Ground-state positivity for a compass model in a field on a square

Each site has a spin ½ with Pauli matrices X, Y, Z, and a string is a product of these. Without a trial state, bound ⟨O⟩ from below in every ground state, for
  H = −Z₁Z₂ − X₁X₄ − X₂X₃ − Z₃Z₄ − X₁ − X₂ − X₃ − X₄
    O = Z₃Z₄

Lower bounds are rounded down. Percentages come from the rounded numbers as printed.

No operator A can lower a ground state's energy E₀, so ⟨A†[H, A]⟩ = ⟨A†(H − E₀)A⟩ ≥ 0. Write Re for the Hermitian part. Take
  A₁ = 4X₄ + iZ₃Y₄
    [H, A₁] = 2X₁Z₃Z₄ − 2X₂Y₃Y₄ − 8iZ₃Y₄ − 2X₄ − 2Y₃Y₄ + 2Z₃Z₄
    Re(A₁†[H, A₁]) = −16 + 2X₁X₄ + 2X₂X₃ + 34Z₃Z₄ + 2X₃ + 2X₄
Let W = 7Re(A₁†[H, A₁]), and compare it with O term by term:
operator | coefficient in W | in 238·O
Z₃Z₄ | 7·34 = 238 | 238
X₁X₄ | 7·2 = 14 | 0
X₂X₃ | 7·2 = 14 | 0
X₃ | 7·2 = 14 | 0
X₄ | 7·2 = 14 | 0
1 | 7·(−16) = −112 | 0
So 238·O = W + 112 − 14X₁X₄ − 14X₂X₃ − 14X₃ − 14X₄. As ⟨W⟩ ≥ 0 and no string's mean exceeds 1 in size, ⟨O⟩ ≥ (112 − 14 − 14 − 14 − 14)/238 = 4/17 ≥ 0.2352.

Numerically (uncertified) the mean is 0.249, of which the bound proves 94%.